OH⁸⁺ at a bond length of 3, 5fπ state: a lower bound for an excited state, by cutting at its nodes

An electron moves around two fixed nuclei on the z axis: A, of charge 8, at z = −1.5, and B, of charge 1, at z = 1.5. Its distances are a from A and b from B. In atomic units, without the constant Coulomb energy between A and B,
  H = −∇²/2 + V, with V = −8/a − 1/b.
Use the prolate spheroidal coordinates λ = (a + b)/3 and μ = (a − b)/3, and let p = λ² − μ², so that λ ≥ 1, −1 ≤ μ ≤ 1 and V = 14μ/(3p) − 6λ/p. The eigenfunctions with angular momentum 1 about the axis can be taken to be (x + iy) times a function of λ times a function of μ. E is the energy of the one with one node in λ and two nodes in μ, named here by its united-atom limit. Numerically, E ≈ −1.58355 (computed). The task is to prove E ≥ −1.587 without a basis set.

With the factor x + iy taken out, 4.5p(H + 1.587) acts as the sum of
  L = −(λ² − 1)∂²/∂λ² − 4λ∂/∂λ + 7.1415λ² − 27λ and
  M = −(1 − μ²)∂²/∂μ² + 4μ∂/∂μ + 21μ − 7.1415μ².
Let F be L's eigenvalue with one node, and G be M's with two nodes. If −1.587 is replaced by a higher energy, F + G falls, because p > 0, and it vanishes at E. So the claim is that F + G ≥ 0. Numerically F ≈ −8.7746 and G ≈ 8.8335, so the two lower bounds can afford to lose 0.0589 between them.

To bound an eigenvalue with n nodes, cut the range at any n points. Vanishing there is n conditions, so by the min–max principle the eigenvalue is at least the lowest of the pieces' own lowest eigenvalues, for functions that vanish at the cuts. Nothing is lost if the cuts are at the true nodes. By Barta's inequality, a piece's lowest eigenvalue is at least the infimum of w = Lφ/φ, or Mφ/φ, for any smooth φ that is positive inside it. Take φ to be exp(−S) times a factor that vanishes at the cuts, with separate coefficients in S on each piece. Each round works on one variable, and first tries moving its cuts, if any are free to move. If there are none, or that wins back too little of the loss, it adds a term instead. The terms to try are drawn at random from a short list, with some constants sized from the computed mean of λ on its outermost piece. They are judged by the total over the pieces, since moving the cuts can share out a gain. Optimized values are only computed. The losses come from the printed numbers, as does the final percentage, which is rounded up.

A hydrogen-like 5f orbital with this energy has its radial node at r ≈ 2.25. At that distance from the axis in the midplane, λ = √(1 + 4r²/9), so first cut at λ = 1.8.
On 1 ≤ λ ≤ 1.8, with φ = (1.8 − λ) exp(−αλ),
  w = −α²(λ² − 1) + (4α − 27)λ + 7.1415λ² − 2α(λ² − 1)/(1.8 − λ) + 4λ/(1.8 − λ).
The best choice is α ≈ 1.37, for which inf w ≈ −10.596.
On λ ≥ 1.8, with φ = (λ − 1.8) exp(−αλ),
  w = −α²(λ² − 1) + (4α − 27)λ + 7.1415λ² + 2α(λ² − 1)/(λ − 1.8) − 4λ/(λ − 1.8).
The best choice is α ≈ 1.985, for which inf w ≈ −8.439.

First cut μ at the nodes of the united atom's spherical harmonic, μ = −0.45 and 0.45. With only μ in S, some piece has no bound (computed), so include μ² too.
On −1 ≤ μ ≤ −0.45, with φ = (−0.45 − μ) exp(−αμ − βμ²),
  w = 2β(1 − μ²) + (21 − 4α)μ − (8β + 7.1415)μ² − 2α(1 − μ²)/(−0.45 − μ) − 4μ/(−0.45 − μ) − 4βμ(1 − μ²)/(−0.45 − μ) − (1 − μ²)(α + 2βμ)².
The best choice is α ≈ 0.134 and β ≈ −1.10, for which inf w ≈ −12.20.
On −0.45 ≤ μ ≤ 0.45, with φ = (0.45 + μ)(0.45 − μ) exp(−αμ − βμ²),
  w = 2β(1 − μ²) + (21 − 4α)μ − (8β + 7.1415)μ² − (10μ² − 2)/((0.45 + μ)(0.45 − μ)) − 4αμ(1 − μ²)/((0.45 + μ)(0.45 − μ)) − 8βμ²(1 − μ²)/((0.45 + μ)(0.45 − μ)) − (1 − μ²)(α + 2βμ)².
The best choice is α ≈ 0.564 and β ≈ −0.647, for which inf w ≈ 7.61.
On 0.45 ≤ μ ≤ 1, with φ = (μ − 0.45) exp(−αμ − βμ²),
  w = 2β(1 − μ²) + (21 − 4α)μ − (8β + 7.1415)μ² + 2α(1 − μ²)/(μ − 0.45) + 4μ/(μ − 0.45) + 4βμ(1 − μ²)/(μ − 0.45) − (1 − μ²)(α + 2βμ)².
The best choice is α ≈ −1.23 and β ≈ 0.497, for which inf w ≈ 22.08.

Round 1. The bounds lose 1.8 on F and 21 on G, so work on G. The lowest piece is −1 ≤ μ ≤ −0.45. A piece's level rises as it shrinks, so adjust the cuts numerically, towards equal bounds. Rounded, the new cuts are at μ = −0.805 and −0.292, and inf w on the pieces is 8.494, 8.492 and 8.517.

Round 2. The bounds lose 1.8 on F and 0.34 on G, so work on F. The lowest piece is 1 ≤ λ ≤ 1.8. A piece's level rises as it shrinks, so adjust the cut numerically, towards equal bounds. Rounded, the new cut is at λ = 1.73, and inf w on the pieces is −9.504 and −9.633.

Round 3. The bounds lose 0.86 on F and 0.34 on G, so work on F. An attempt to move the cut gains little. The piece whose bound is furthest below its own computed level is λ ≥ 1.73, where the best S is about 2.01λ, for which w is 5.74, −7.75, −9.32, 4.28 and 89.63 at λ = 1.8, 2.1, 2.9, 4.6 and 8.1. Try another term in S:
  term | inf w on each piece
  λ³ | −9.224, −9.633
  ln(1 + λ) | −9.121, −8.578
  ln(3 + λ) | −9.148, −8.951
  1/(1 + λ) | −9.109, −8.449
  1/λ | −9.172, −8.699
On the unbounded piece, λ² or λ³ would send w to −∞, so neither is ever used there, and the last entry in such a row is just the old bound.
Keep 1/(1 + λ), which has the highest total, so that S = αλ + β/(1 + λ).

Round 4. The bounds lose 0.33 on F and 0.34 on G, so work on G. An attempt to move the cuts gains little. The piece whose bound is furthest below its own computed level is −0.292 ≤ μ ≤ 1, where the best S is about 1.549μ + 0.28μ², for which w is 16.51, 8.52, 8.87, 8.98 and 8.70 at μ = −0.2, 0.1, 0.4, 0.6 and 0.9. Try another term in S:
  term | inf w on each piece
  ln(2 − μ) | 8.540, 8.501, 8.826
  ln(1 + μ²) | 8.541, 8.501, 8.819
  μ⁴ | 8.538, 8.499, 8.779
  ln(2 + μ) | 8.537, 8.499, 8.925
Keep ln(2 + μ), which has the highest total, so that S = αμ + βμ² + γ ln(2 + μ).

Round 5. The bounds lose 0.33 on F and 0.33 on G, so work on G. The lowest piece is −0.805 ≤ μ ≤ −0.292. A piece's level rises as it shrinks, so adjust the cuts numerically, towards equal bounds. Rounded, the new cuts are at μ = −0.8064 and −0.2993, and inf w on the pieces is 8.7935, 8.8000 and 8.7950.

Round 6. The bounds lose 0.33 on F and 0.040 on G, so work on F. The lowest piece is 1 ≤ λ ≤ 1.73. A piece's level rises as it shrinks, so adjust the cut numerically, towards equal bounds. Rounded, the new cut is at λ = 1.714, and inf w on the pieces is −8.8427 and −8.8368.

Round 7. The bounds lose 0.068 on F and 0.040 on G, so work on F. An attempt to move the cut gains little. The piece whose bound is furthest below its own computed level is λ ≥ 1.714, where the best S is about 2.35823λ + 4.34/(1 + λ), for which w is −8.588, −8.668, −8.837, −5.949 and 23.372 at λ = 1.8, 2.1, 2.8, 4.6 and 8.1. Try another term in S:
  term | inf w on each piece
  λ³ | −8.8328, −8.8368
  ln(3 + λ) | −8.8315, −8.7155
  ln(λ) | −8.8329, −8.7797
Keep ln(3 + λ), which has the highest total, so that S = αλ + β/(1 + λ) + γ ln(3 + λ).

Round 8. The bounds lose 0.057 on F and 0.040 on G, so work on F. The lowest piece is 1 ≤ λ ≤ 1.714. A piece's level rises as it shrinks, so adjust the cut numerically, towards equal bounds. Rounded, the new cut is at λ = 1.71115, and inf w on the pieces is −8.7826 and −8.7824.

The bounds are now about −8.7826 and 8.7935, whose sum is safely positive. So it is enough to prove F ≥ −8.79 and G ≥ 8.79. On each piece, try subsets of the terms, and keep the fewest that leave room for rounding. Round their coefficients one at a time, optimizing the rest again. With these rounded coefficients, each piece's inequality is one for a polynomial on an interval, and is proved by Bernstein subdivision:
  1 ≤ λ ≤ 1.71115: φ = (1.71115 − λ) exp(−S) with S = 2.765λ + 2.6/(1 + λ) − 3 ln(3 + λ) gives w ≥ −8.79
  λ ≥ 1.71115: φ = (λ − 1.71115) exp(−S) with S = 2.672λ + 2.94/(1 + λ) − 2.34 ln(3 + λ) gives w ≥ −8.79
  −1 ≤ μ ≤ −0.8064: φ = (−0.8064 − μ) exp(−S) with S = 5.933μ + 3.43μ² + 5 ln(2 + μ) gives w ≥ 8.79
  −0.8064 ≤ μ ≤ −0.2993: φ = (0.8064 + μ)(−0.2993 − μ) exp(−S) with S = 2.622μ − 0.011μ² gives w ≥ 8.79
  −0.2993 ≤ μ ≤ 1: φ = (0.2993 + μ) exp(−S) with S = 6.406μ − 0.56μ² − 10 ln(2 + μ) gives w ≥ 8.79
Hence F + G ≥ 0, and E ≥ −1.587, which is within 0.22% of the computed E.